Ising model on the Cairo pentagonal lattice, with J₁, J₂, J₅, J₆ and h

The infinite Cairo pentagonal lattice has sites (0,0), (4,4) of type A and (1,−3), (−3,−1), (3,1), (−1,3) of type B, repeated with periods (8,0) and (0,8), with metric R² = x² + y². Each site has a spin σ = ±1, and H = Σ J σᵢσⱼ − Σ h σᵢ, counting each pair once, with couplings labelled by symmetry class.

class | R² | example | pairs per site
1 | 8 | (5,−1) to (3,1), B–B | 1/3
2 | 10 | (0,0) to (3,1), A–B | 4/3
5 | 32 | (0,0) to (4,4), A–A | 2/3
6 | 40 | (−3,−1) to (3,1), B–B | 2/3

Bound the ground-state energy per site, E₀, for (J₁, J₂, J₅, J₆, h) = (3, −1, 1, −1, 1), (4, 3, 1, −1, 1), (4, 3, 1, 1, 5), (8, 6, −1, 1, 3), (4, −3, 1, 1, 1) and (4, −2, 1, 1, 1).

With spatial averages M = ⟨σ⟩ and C = ⟨σᵢσⱼ⟩, the energy per site is E = (1/3)J₁C₁ + (4/3)J₂C₂ + (2/3)J₅C₅ + (2/3)J₆C₆ − (1/3)hM_A − (2/3)hM_B. An inequality that holds in every state of a small cluster can be averaged over all the cluster's symmetry images. That makes it a linear constraint on these moments in any configuration, periodic or not. Below, a, b, c, … are the values on a cluster's sites, in order, and brackets give the classes of their pairs. Each step adds a constraint that the last optimum violates, and minimizes E again. The steps were picked from a wider search, with the final certificate known.

For (3, −1, 1, −1, 1), E = −(1/3)M_A − (2/3)M_B + C₁ − (4/3)C₂ + (2/3)C₅ − (2/3)C₆. Term by term, E ≥ −14/3 at the moments (M_A, M_B, C₁, C₂, C₅, C₆) = (1, 1, −1, 1, −1, 1).
On the pair a (5,−1), b (3,1) [types BB; in class 1], L₁ = ⟨(1−a)(1−b)⟩ = 1 − 2M_B + C₁ ≥ 0. It was −2 at the last optimum; now linear programming gives E ≥ −4 at (1, 0, −1, 1, −1, 1).
On (0,0), (4,4) [types AA; in class 5], L₂ = ⟨(1−a)(1−b)⟩ = 1 − 2M_A + C₅ ≥ 0. It was −2; now E ≥ −11/3 at (0, 0, −1, 1, −1, 1).
On the triangle a (0,0), b (3,1), c (4,4) [types ABA; ab, bc in class 2; ac in 5], ⟨(a−b+c)²⟩ = 3 − 4C₂ + 2C₅ ≥ 1, as the sum is odd, so L₃ = 1 − 2C₂ + C₅ ≥ 0. It was −2; now E ≥ −8/3 at (1, 0, −1, 1, 1, 1).
On (0,0), (3,1) [types AB; in class 2], L₄ = ⟨(1−a)(1+b)⟩ = 1 − M_A + M_B − C₂ ≥ 0. It was −1; now E ≥ −5/2 at (1/2, 0, −1, 1/2, 0, 1).
The certificate is E + 5/2 = (5/12)L₁ + (1/12)L₂ + (7/12)L₃ + (1/6)L₄ + (7/12)(1 + C₁) + (2/3)(1 − C₆), in which no term is negative. From above, a search of periodic cells suggests σ = −1 only at (−3,−1), (3,1), (7,3), (4,4), (1,5), with periods (8,8), (8,−8) (12-site cell). Per cell 4 of 4, 4 of 16, 4 of 8 and 0 of 8 pairs are antiparallel, which matches the optimum, so E₀ = −5/2.
Relative to the ordering energy (a uniformly random configuration’s energy minus this one’s), 5/2, the gap went 87%, 60%, 47%, 6.7%, 0, and dropping one constraint reopens it to 33% (L₁), 6.7% (L₂), 47% (L₃) or 6.7% (L₄). For general couplings the multipliers are (5h − 4J₂ − 4J₅)/12 on L₁, (4J₂ + 4J₅ + h)/12 on L₂, (4J₅ − 4J₂ − h)/12 on L₃, (h − 4J₂ − 4J₅)/6 on L₄, (4J₁ + 4J₂ + 4J₅ − 5h)/12 on (1 + C₁) and −2J₆/3 on (1 − C₆). Varying h alone, the proof holds for 0 ≤ h ≤ 12/5. Above 12/5 the structure is beaten by σ = +1 everywhere, with moments (1, 1, 1, 1, 1, 1).

For (4, 3, 1, −1, 1), E = −(1/3)M_A − (2/3)M_B + (4/3)C₁ + 4C₂ + (2/3)C₅ − (2/3)C₆. With L₁ to L₄, E ≥ −20/3 at (0, 0, −1, −1, −1, 1).
On the sites of L₃, (a+b+c)² ≥ 1 gives L₅ = 1 + 2C₂ + C₅ ≥ 0. It was −2; now E ≥ −17/3 at (1, 0, −1, −1, 1, 1).
On the sites of L₄, L₆ = ⟨(1−a)(1−b)⟩ = 1 − M_A − M_B + C₂ ≥ 0. It was −1; now E ≥ −16/3 at (0, 0, −1, −1, 1, 1).
On a (4,4), b (0,0), c (−1,3), d (1,5) [types AABB; cd in 1; bc, da in 2; ab in 5], one of a = b, b ≠ c, c ≠ d, d ≠ a must fail. Their failure rates obey (1 − C₅)/2 + 2(1 + C₂)/2 + (1 + C₁)/2 ≥ 1, or L₇ = 2 + C₁ + 2C₂ − C₅ ≥ 0. It was −2; now E ≥ −25/6 at (1/2, 0, −1, −1/2, 0, 1).
The certificate is E + 25/6 = (1/3)L₁ + (1/6)L₂ + (5/4)L₅ + (3/4)L₇ + (1/4)(1 + C₁) + (2/3)(1 − C₆). Take σ = −1 only at (1,−3), (5,−1), (−5,1), (−1,3), (4,4), with periods (8,8), (8,−8) (12-site cell). Per cell 4 of 4, 12 of 16, 4 of 8 and 0 of 8 pairs are antiparallel, which matches the optimum, so E₀ = −25/6.
Relative to the ordering energy, 25/6, the gap went 60%, 36%, 28%, 0, and dropping one constraint reopens it to 8.0% (L₁), 60% (L₅) or 28% (L₇). Dropping just L₂ costs nothing. The simpler choice of σ = −1 on type A and σ = +1 on type B has moments (−1, 1, 1, −1, 1, 1), so the certificate's nonzero terms are L₂ = 4 and 1 + C₁ = 2, and it lies (1/6)·4 + (1/4)·2 = 7/6 above the lower bound.

For (4, 3, 1, 1, 5), E = −(5/3)M_A − (10/3)M_B + (4/3)C₁ + 4C₂ + (2/3)C₅ + (2/3)C₆. With L₁ to L₇, E ≥ −29/6 at (1/2, 0, −1, −1/2, 0, −1).
On (−3,−1), (0,0), (3,1) [types BAB; ab, bc in 2; ac in 6], (a+b+c)² ≥ 1 gives L₈ = 1 + 2C₂ + C₆ ≥ 0. It was −1; now E ≥ −25/6 at (1/2, 0, −1, −1/2, 0, 0).
On (3,1), (−1,3), (1,5) [types BBB; bc in 1; ab, ac in a further class 3, with R² = 20], (b+c−a)² ≥ 1 gives 1 + C₁ − 2C₃ ≥ 0. On the centred square a (1,−3), b (−3,−1), c (0,0), d (3,1), e (−1,3) [types BBABB; ac, bc, cd, ce in 2; ab, ad, be, de in 3; ae, bd in 6], ⟨(a+b+2c+d+e−1)²⟩ = 9 − 4M_A − 8M_B + 16C₂ + 4C₆ + 8C₃ ≥ 1, so 2 − M_A − 2M_B + 4C₂ + C₆ + 2C₃ ≥ 0. Adding these two cancels C₃ and leaves L₉ = 3 − M_A − 2M_B + C₁ + 4C₂ + C₆ ≥ 0. It was −1/2; now E ≥ −35/9 at (1/3, 1/3, −1/3, −1/3, −1/3, −1/3).
The certificate is E + 35/9 = (7/9)L₁ + (2/9)L₂ + (4/9)L₅ + (2/3)L₆ + (1/9)L₈ + (5/9)L₉. Take σ = −1 only where y ≡ 0, 5, 7 mod 12 (18-site cell). Per cell 4 of 6, 16 of 24, 8 of 12 and 8 of 12 pairs are antiparallel, which matches the optimum, so E₀ = −35/9.
Relative to the ordering energy, 35/9, the gap went 24%, 7.1%, 0, and dropping one constraint reopens it to 37% (L₁), 11% (L₂), 16% (L₅), 18% (L₆), 1.1% (L₈) or 7.1% (L₉). For general couplings the multipliers are (4J₅ + 4J₆ + 3h − J₁ − 4J₂)/9 on L₁, (J₁ − 2J₂ + 2J₅ + 2J₆)/9 on L₂, (2J₂ + 4J₅ − J₁ − 2J₆)/9 on L₅, (2h − 2J₁)/3 on L₆, (4J₅ + 10J₆ + 3h − 4J₁ − 4J₂)/9 on L₈ and (4J₁ + 4J₂ − 4J₅ − 4J₆ − 3h)/9 on L₉. Varying h alone, the proof holds for 14/3 ≤ h ≤ 20/3. Below 14/3 the structure is beaten by σ = −1 only at (7,−5), (5,−1), (0,0), (−5,1), (11,1), (7,3), (−12,4), (1,5), (−3,7), (1,13), with periods (8,8), (16,−16) (24-site cell), with moments (1/2, 0, −1, −1/2, 0, 1/2).

For (8, 6, −1, 1, 3), E = −M_A − 2M_B + (8/3)C₁ + 8C₂ − (2/3)C₅ + (2/3)C₆. With L₁ to L₉, E ≥ −41/6 at (1/2, 0, −1, −1/2, 0, 1/2).
The certificate is E + 41/6 = (7/24)L₁ + (1/8)L₂ + (11/12)L₅ + (1/12)L₆ + (41/24)L₇ + (2/3)L₉. Take σ = −1 only at (7,−5), (5,−1), (0,0), (−5,1), (11,1), (7,3), (−12,4), (1,5), (−3,7), (1,13), with periods (8,8), (16,−16) (24-site cell). Per cell 8 of 8, 24 of 32, 8 of 16 and 4 of 16 pairs are antiparallel, which matches the optimum, so E₀ = −41/6.
Relative to the ordering energy, 41/6, dropping one constraint reopens the gap to 2.4% (L₁), 22% (L₅), 0.49% (L₆), 41% (L₇) or 4.9% (L₉). Dropping just L₂ costs nothing. As C₁ = −1 + (1/2)L₁ + (1/2)L₂ − L₆ + (1/2)L₇, and C₁ ≥ −1 always, any configuration within ε of E₀ has −1 ≤ C₁ ≤ −1 + 4ε.

For (4, −3, 1, 1, 1), E = −(1/3)M_A − (2/3)M_B + (4/3)C₁ − 4C₂ + (2/3)C₅ + (2/3)C₆. With L₁ to L₉, E ≥ −16/3 at (0, 0, −1, 1, 1, −1).
On the sites of L₈, (a−b+c)² ≥ 1 gives L₁₀ = 1 − 2C₂ + C₆ ≥ 0. It was −2; now E ≥ −4 at (0, 0, −1, 1, 1, 1).
On a (0,0), b (−1,3), c (1,5), d (4,4) [types ABBA; bc in 1; ab, cd in 2; da in 5], one of a = b, b ≠ c, c = d, d = a must fail. Their failure rates obey 2(1 − C₂)/2 + (1 + C₁)/2 + (1 − C₅)/2 ≥ 1, or L₁₁ = 2 + C₁ − 2C₂ − C₅ ≥ 0. It was −2; now E ≥ −7/2 at (1/2, 0, −1, 1/2, 0, 0).
On (3,1), (−1,3), (1,5) [types BBB; bc in 1; ab, ac in 3], (b+c−a)² ≥ 1 gives 1 + C₁ − 2C₃ ≥ 0. On the centred square a (1,−3), b (−3,−1), c (0,0), d (3,1), e (−1,3) [types BBABB; ac, bc, cd, ce in 2; ab, ad, be, de in 3; ae, bd in 6], ⟨(a+b−2c+d+e+1)²⟩ = 9 − 4M_A + 8M_B − 16C₂ + 4C₆ + 8C₃ ≥ 1, so 2 − M_A + 2M_B − 4C₂ + C₆ + 2C₃ ≥ 0. Adding these two cancels C₃ and leaves L₁₂ = 3 − M_A + 2M_B + C₁ − 4C₂ + C₆ ≥ 0. It was −1/2; now E ≥ −10/3 at (0, 0, −1, 1/2, 0, 0).
The certificate is E + 10/3 = (2/3)L₁ + (5/6)L₃ + (1/3)L₁₀ + (1/6)L₁₁ + (1/3)L₁₂ + (1/6)(1 + C₁). Take σ = −1 only at (1,−3), (−3,−1), (5,−1), (0,0), (−1,3), (−4,4), with periods (8,8), (8,−8) (12-site cell). Per cell 4 of 4, 4 of 16, 4 of 8 and 4 of 8 pairs are antiparallel, which matches the optimum, so E₀ = −10/3.
Relative to the ordering energy, 10/3, the gap went 60%, 20%, 5.0%, 0, and dropping one constraint reopens it to 25% (L₁), 50% (L₃), 10% (L₁₀), 10% (L₁₁) or 5.0% (L₁₂). As C₅ = (1/2)L₃ − (1/2)L₁₁ + (1/2)(1 + C₁), any configuration within ε of E₀ has −3ε ≤ C₅ ≤ 3ε.

For (4, −2, 1, 1, 1), E = −(1/3)M_A − (2/3)M_B + (4/3)C₁ − (8/3)C₂ + (2/3)C₅ + (2/3)C₆. With L₁ to L₁₂, E ≥ −25/9 at (1/3, 0, −1, 1/3, −1/3, −1/3).
The certificate is E + 25/9 = (4/9)L₁ + (1/9)L₂ + (5/9)L₃ + (5/9)L₁₀ + (1/9)L₁₂ + (7/9)(1 + C₁). Take σ = −1 only where y ≡ 0, 3, 9, 12, 13, 15, 21, 23 mod 24 (18-site cell). Per cell 6 of 6, 8 of 24, 8 of 12 and 8 of 12 pairs are antiparallel, which matches the optimum, so E₀ = −25/9.
Relative to the ordering energy, 25/9, dropping one constraint reopens the gap to 26% (L₁), 8.0% (L₂), 32% (L₃), 8.0% (L₁₀) or 2.0% (L₁₂). The simpler choice of σ = −1 only where x ≡ 0, 5, 7 mod 8 (6-site cell) has moments (0, 0, −1, 0, −1, −1), so the certificate's nonzero term is L₁₂ = 1, and it lies (1/9)·1 = 1/9 above the lower bound.

The searches whose results were kept took 0.2 s, with candidate clusters and inequalities already listed.